Nucleation of superconductivity at a surface in a reversing magnetic field

The linearized Ginzburg–Landau operator H = −∂²/∂x² + (−i∂/∂y − A(x))² + V(x) acts in the continuum half-plane, with ∂ψ/∂x = ½ψ at x = 0. The field B = A′ is −0.5 for 0 < x < 1 and 1 for x > 1, and A(0) = 0. V is 0.5 for 0 < x < 1, and otherwise 0. Enclose E, the bottom of the spectrum.

Bounds are rounded outwards (lower ones down, upper ones up), and the least values of G and the parabolas' minima are rounded down. Gaps come from the printed numbers.

Here A = −½x and x − 1.5 in turn. For ψ = e^(iky)f(x), the potential for f is (A − k)² + V, with lowest level E(k).

From above, take f = 21 + 8x − 4x² on 0 < x < 3.5, and 0 elsewhere.
x | ∫f² | ∫f′² | ∫Af² | ∫A²f²
0 to 1 | 8423/15 | 64/3 | −8891/60 | 21191/420
1 to 3.5 | 2500/3 | 1000/3 | 1875/8 | 16875/56
The best k is ⟨A⟩ ≈ 0.0618, with energy 0.2543 + 0.2522 − 0.0038 + 0.3594 (the last from V and the boundary), so E ≤ 0.863.

At k = 0.1, for any continuous F, expanding ∫(f′ + Ff)² ≥ 0 bounds E(k) by the least of G = F′ − F² + (A − 0.1)² + V.
x | F | G | least
0 to 0.25 | −0.5 + 0.48x | 0.74 + 0.58x + 0.0196x² | 0.740
0.25 to 0.5 | −0.46 + 0.32x | 0.6184 + 0.3944x + 0.1476x² | 0.726
0.5 to 0.75 | −0.4 + 0.2x | 0.55 + 0.26x + 0.21x² | 0.732
0.75 to 1 | −0.31 + 0.08x | 0.4939 + 0.1496x + 0.2436x² | 0.743
1 to 1.25 | −0.83 + 0.6x | 2.4711 − 2.204x + 0.64x² | 0.716
1.25 to 1.5 | −0.98 + 0.72x | 2.3196 − 1.7888x + 0.4816x² | 0.720
1.5 to 1.75 | −1.1 + 0.8x | 2.15 − 1.44x + 0.36x² | 0.732
1.75 to 2 | −1.1 + 0.8x | 2.15 − 1.44x + 0.36x² | 0.710
2 to 2.25 | −1.1 + 0.8x | 2.15 − 1.44x + 0.36x² | 0.710
2.25 to 2.5 | −1.1 + 0.8x | 2.15 − 1.44x + 0.36x² | 0.732
2.5 to 2.75 | −0.9 + 0.72x | 2.47 − 1.904x + 0.4816x² | 0.720
2.75 to 3 | −0.46 + 0.56x | 2.9084 − 2.6848x + 0.6864x² | 0.716
above 3 | −1.78 + x | 0.3916 + 0.36x | 1.471
The boundary term has the right sign, as F(0) = −0.5 ≥ −0.5, so E(0.1) ≥ 0.710, against an uncertified estimate of 0.791.

Outside −3 ≤ k ≤ 2.5, |A − k| ≥ 2.5 for 0 ≤ x ≤ 1. Any zero of A − k then has 2.5 magnetic lengths of uniform field on each side. Cut out with Neumann ends, that oscillator starts above 0.98|B|, and the potential is higher everywhere else, so E(k) ≥ 0.98. In between, E(k) − k² is a minimum of functions linear in k, so it's concave and lies above its chords. Fine step potentials bound E(k) at each node:
k | E(k) ≥ | parabola below E back to the last node (rounded) | its minimum
−3 | 8.786 | – | –
−0.6 | 1.088 | k² + 0.3925k + 0.9635 | 1.088 at −0.6
0 | 0.792 | k² + 0.1067k + 0.7920 | 0.789 at −0.05
0.08 | 0.790 | k² − 0.1050k + 0.7920 | 0.789 at 0.053
0.2 | 0.799 | k² − 0.2050k + 0.8000 | 0.789 at 0.10
0.5 | 0.863 | k² − 0.4867k + 0.8563 | 0.797 at 0.24
1.2 | 0.984 | k² − 1.5271k + 1.3766 | 0.793 at 0.76
1.8 | 0.999 | k² − 2.9750k + 3.1140 | 0.901 at 1.49
2.5 | 0.999 | k² − 4.3000k + 5.4990 | 0.876 at 2.15
The weakest stretch, −0.6 to 0, gives E ≥ 0.789.

Finite elements at k = 0.062 give E ≤ 0.790392. Adding nodes where the bound is weakest, with each E(k) bounded to five places:
nodes | weakest k | lower | gap/max abs(B) | seconds
2 | 0.46 | −3.2 | 4.0 | 0.6
4 | 0.52 | 0.52 | 0.27 | 1
7 | −0.17 | 0.764 | 0.026 | 2
11 | 0.10 | 0.79003 | 3.6e-4 | 2
13 | 0.06 | 0.790329 | 6.3e-5 | 3
With 13 nodes, the parabolas stay above the unrounded upper bound outside [0.05, 0.08], so any minimizing k lies there.

At k = 0.062, ⟨x⟩ ≈ 1.32, ⟨(A − k)²⟩ ≈ 0.243 and E″ ≈ 1.1, and the regions hold 0.3558 and 0.6442 of the state (uncertified). The band dips at least 0.209 below the bulk Landau level 1.